Certifying the spin gap of a sawtooth ring of 6 triangles in the Hubbard model

The 12 sites have one orbital each, and the 18 bonds are 1–2–3–4–5–6, 1–6, 1–7, 1–8, 2–7, 2–9, 3–9, 3–10, 4–10, 4–11, 5–11, 5–12, 6–8 and 6–12. The Hamiltonian is H = −t Σ hᵢⱼ + U Σ nᵢ↑nᵢ↓, where hᵢⱼ = Σσ (c†ᵢσ cⱼσ + h.c.) hops along a bond. Here t = −1 and U = 2, so energies are in units of |t|.

For 11 electrons in this finite lattice model, E(S) is the lowest energy with total spin S. Which spin lies lowest, and by how much?

Bounds are rounded outwards (lower ones down, upper ones up). Gaps and percentages come from the rounded numbers.

The one-electron levels are −2, −1.618 (twice), −1.303 (twice), −1.236, 0, 0.618 (twice), 2.303 (twice) and 3.236, so 11 free electrons leave an open shell, with one in the orbital at −1.236. Site by site, the frontier orbital is (0.21, 0.21, 0.21, 0.21, 0.21, 0.21, −0.35, −0.35, −0.35, −0.35, −0.35, −0.35) at −1.236. The table has the first four of the six possible spins.

S | multiplets | free electrons | E(S) ≤ (Lanczos vector)
1/2 | 339,768 | −16.92 | −12.430
3/2 | 283,140 | −15.62 | −11.645
5/2 | 94,380 | −13.70 | −10.386
7/2 | 13,728 | −11.46 | −9.035

The trial states suggest Δ = E(3/2) − E(1/2) ≈ 0.785, but a positive lower bound on Δ needs a lower bound on E(3/2) above −12.430. We minimize ⟨H⟩ over moments for which ⟨A†B⟩ is a positive semidefinite matrix, and verify the dual solution in interval arithmetic. The sector enters as ⟨A†Z⟩ = 0 for Z = Σnᵢ − 11 and the total Sᶻ − S and S⁺, which annihilate a multiplet's top state. Moments are averaged over the 12 permutations of the sites that preserve H. Rung 0 draws A and B from 1, cᵢσ, nᵢ, nᵢ↑nᵢ↓, cᵢ↑cᵢ↓ and the spins Sᵢ, and each later rung adds a family, all together with adjoints, spin-rotated images and i ↔ j.

rung | added | moments | seconds | E(1/2) ≥ | E(3/2) ≥ | Δ ≥ | Δ ≤
0 | – | 105 and 105 | 0.2 | −16.780 | −15.590 | −3.160 | 5.135
1 | nᵢ↓cᵢ↑ on the 12 sites | 147 and 147 | 0.2 | −13.395 | −12.598 | −0.168 | 1.750
2 | Sᶻᵢcⱼ↑ + S⁻ᵢcⱼ↓ on the 18 bonds | 388 and 388 | 1.0 | −12.775 | −12.103 | 0.327 | 1.130
3 | Sᶻᵢcₖ↑ + S⁻ᵢcₖ↓ on the 24 pairs i, k two bonds apart | 1016 and 1016 | 8.1 | −12.646 | −11.980 | 0.450 | 1.001
4 | c†ⱼ↓cᵢ↑cᵢ↓ on the 18 bonds | 1604 and 1604 | 14 | −12.622 | −11.920 | 0.510 | 0.977
5 | c†c and cc on all 66 pairs (the D, Q and G conditions) | 2734 and 2734 | 113 | −12.531 | −11.796 | 0.634 | 0.886
6 | nᵢcⱼ↑ on the 18 bonds | 3411 and 3411 | 151 | −12.516 | −11.783 | 0.647 | 0.871

Rung 2 is the first to prove Δ > 0, and the last bracket is 29% as wide as the expected gap. For the other spins, rung 1 without the condition on S⁺ gives E(S) ≥ −11.284 for all S ≥ 5/2. So the ground state is a doublet, and these bounds put every other spin at least 0.647 higher. The differences of each rung's two lower bounds, 0.797, 0.672, 0.666, 0.702, 0.735 and 0.733 from rung 1 on, are only estimates. At rung 4, a rotation-invariant mixture with only ⟨S²⟩ ≥ 15/4 has 769 moments and gives E(3/2) ≥ −12.650, a loss of 0.730. Keeping Sᶻ = 3/2 but dropping the condition on S⁺ gives −11.921, a loss of 0.001.

Some uncertified moments at rung 6, beside the symmetry-averaged trial states', are:

moment | S = 1/2, optimum | S = 1/2, trial | S = 3/2, optimum | S = 3/2, trial
⟨Sᶻ₁⟩ | 0.012 | 0.010 | 0.031 | 0.022
⟨Sᶻ₇⟩ | 0.072 | 0.074 | 0.219 | 0.228
⟨h₁₂⟩ | −0.799 | −0.794 | −0.857 | −0.863
⟨h₁₇⟩ | −0.939 | −0.953 | −0.807 | −0.815
electrons per orbital at −2.000 | 1.972 | 1.975 | 1.962 | 1.970
electrons per orbital at −1.618 | 1.931 | 1.932 | 1.917 | 1.935
electrons per orbital at −1.303 | 1.829 | 1.915 | 1.419 | 1.454
electrons per orbital at −1.236 | 1.143 | 1.032 | 1.125 | 1.040
electrons per orbital at 0.000 | 0.129 | 0.098 | 0.895 | 0.954

For other values of U the first rungs give these lower bounds on Δ.

U | E(1/2) ≤ | E(3/2) ≤ | difference | rung 1 | rung 2 | rung 3 | rung 4
−8 | −46.868 | −41.578 | 5.290 | 3.162 | 3.458 | 3.594 | 4.028
−2 | −22.798 | −20.894 | 1.904 | 1.158 | 1.246 | 1.311 | 1.459
1 | −14.495 | −13.464 | 1.031 | 0.676 | 0.835 | 0.890 | 0.919
4 | −9.392 | −8.955 | 0.437 | −1.533 | −0.458 | −0.280 | −0.186
8 | −6.503 | −6.334 | 0.169 | −2.670 | −1.067 | −0.945 | −0.846
16 | −4.799 | −4.721 | 0.078 | −2.910 | −1.164 | −1.087 | −0.953